Magnetization steps of spins 1 on a ring of 4 diamonds

All 12 sites have spin s = 1. H = Σ J Sᵢ·Sⱼ over 20 bonds:
J = 3 on 2–3, 5–6, 8–9, 11–12
J = 1 on 1–2, 1–3, 1–11, 1–12, 2–4, 3–4, 4–5, 4–6, 5–7, 6–7, 7–8, 7–9, 8–10, 9–10, 10–11, 10–12
Bound the lowest energy E(S) of each total spin. With M the total Sᶻ, which M are provably the ground state's in H − hM?

Bounds on E(S) are rounded outwards (lower ones down, upper ones up). Gaps, steps and percentages come from the printed numbers.

The polarized state has E(12) = 16×1 + 4×3 = 28. A magnon Σ uᵢS⁻ᵢ lowers this by ε if εuᵢ = Σⱼ J sⱼ(uᵢ − uⱼ). Here Σⱼ J sⱼ is 4 on {1,4,7,10} and 5 on {2,3,5,6,8,9,11,12}, which leads to ε(ε − 2)(ε − 4)(ε − 6)(ε − 8)⁴(ε² − 6ε + 4)² = 0. The largest ε is 8 (4-fold). With each spin split into 2s spins 1/2, magnons are bosons whose hard cores and SᶻSᶻ repulsion (J > 0) only raise the energy, so E(12 − k) ≥ 28 − 8k, and ε is the saturation field. A mode with this ε has u = 1 on {2} and −1 on {3}, and 0 elsewhere. Others live on {5,6}, {8,9} and {11,12}. No bond joins these sets, so the bound is attained for k ≤ 4, and M jumps by at least 4 at h = 8.

For S = 4, split H − 2M into solvable pieces and their symmetry images, whose minima add up to a lower bound. S(A) sums the spins on the sites A, and a ⊗ b → c gives the sizes of two spins and of their sum. M′ is a piece's own M:
  S₂·S₃ is least at 1 ⊗ 1 → 0: −2; likewise S₅·S₆, S₈·S₉ and S₁₁·S₁₂
  0.5 S(1,2,3)² − M′ is least at spin 0: 0.5×0 − 1×0 = 0 [8 images]
Bonds in several pieces get their full J: 3×1 = 3 on 2–3 (and bonds equivalent by symmetry). The pieces' fields total 2×1 = 2 on every site. Subtract the squares' s(s+1) terms, 24. The sum is −4×2 − 24 = −32, so at M = S, E(S) ≥ −32 + 2S.

A moment bound minimizes ⟨H⟩ requiring only ⟨O†O⟩ ≥ 0 for spin polynomials O of a given degree (at degree 3, scalars and vectors on connected sites), and that S² acts as S(S+1) in the moments used. From degree 2 it also uses two facts about a sector's lowest state: ⟨[H, Sᵢ·Sⱼ×Sₖ]⟩ = 0, and ⟨[O, [H, O]]⟩ ≥ 0 for O = Σ c Sᵢ·Sⱼ. At S = 4 the sizes are 7 (<0.1 s), 109 (<0.1 s) and 312 (0.2 s) moments. Certified bounds on E(S), with the pieces retuned for each S:
S | multiplets | magnons ≥ | pieces ≥ | degree 1 ≥ | degree 2 ≥ | degree 3 ≥ | trial ≤
11 | 11 | 20.000 | 20.000 | 5.251 | 18.874 | 19.967 | 20.000
10 | 66 | 12.000 | 12.000 | −1.583 | 10.499 | 11.947 | 12.000
9 | 274 | 4.000 | 4.000 | −7.667 | 2.874 | 3.961 | 4.000
8 | 869 | −4.000 | −4.000 | −13.001 | −4.001 | −4.001 | −4.000
7 | 2211 | −12.000 | −9.000 | −17.584 | −10.126 | −9.043 | −8.999
6 | 4642 | −20.000 | −14.000 | −21.416 | −15.501 | −14.050 | −13.999
5 | 8162 | −28.000 | −19.000 | −24.496 | −20.125 | −19.013 | −18.999
4 | 12,078 | −36.000 | −24.000 | −26.825 | −24.001 | −24.001 | −23.999
3 | 14,938 | −44.000 | −26.000 | −28.399 | −25.118 | −24.001 | −23.999
2 | 15,026 | −52.000 | −28.000 | −29.215 | −25.420 | −24.001 | −23.999
1 | 11,298 | −60.000 | −30.000 | −29.251 | −25.146 | −24.001 | −23.999
0 | 4213 | −68.000 | −32.000 | −28.001 | −24.902 | −24.001 | −23.999

Relative to the spectrum's width, about 28 + 23.999 = 51.999, the worst gaps to the trial energies are 85% for magnons (at S = 0), 15% for pieces (at S = 0), 28% for degree 1 (at S = 11), 2.9% for degree 2 (at S = 6) and 0.10% for degree 3 (at S = 10).

M = S is lowest wherever its trial energy − hS is below the lower bound − hS′ of every other spin S′. That proves these steps below saturation:
  M = 4 between h = −23.999 + 24.001 = 0.002 and −19 + 23.999 = 4.999
  M = 8 between h = −4 + 9 = 5 and 4 + 4 = 8
The widest of these, at 1/3 of the full M, spans 62% of the saturation field. The table leaves M = 0, 1, 2, 3, 5, 6 and 7 undecided.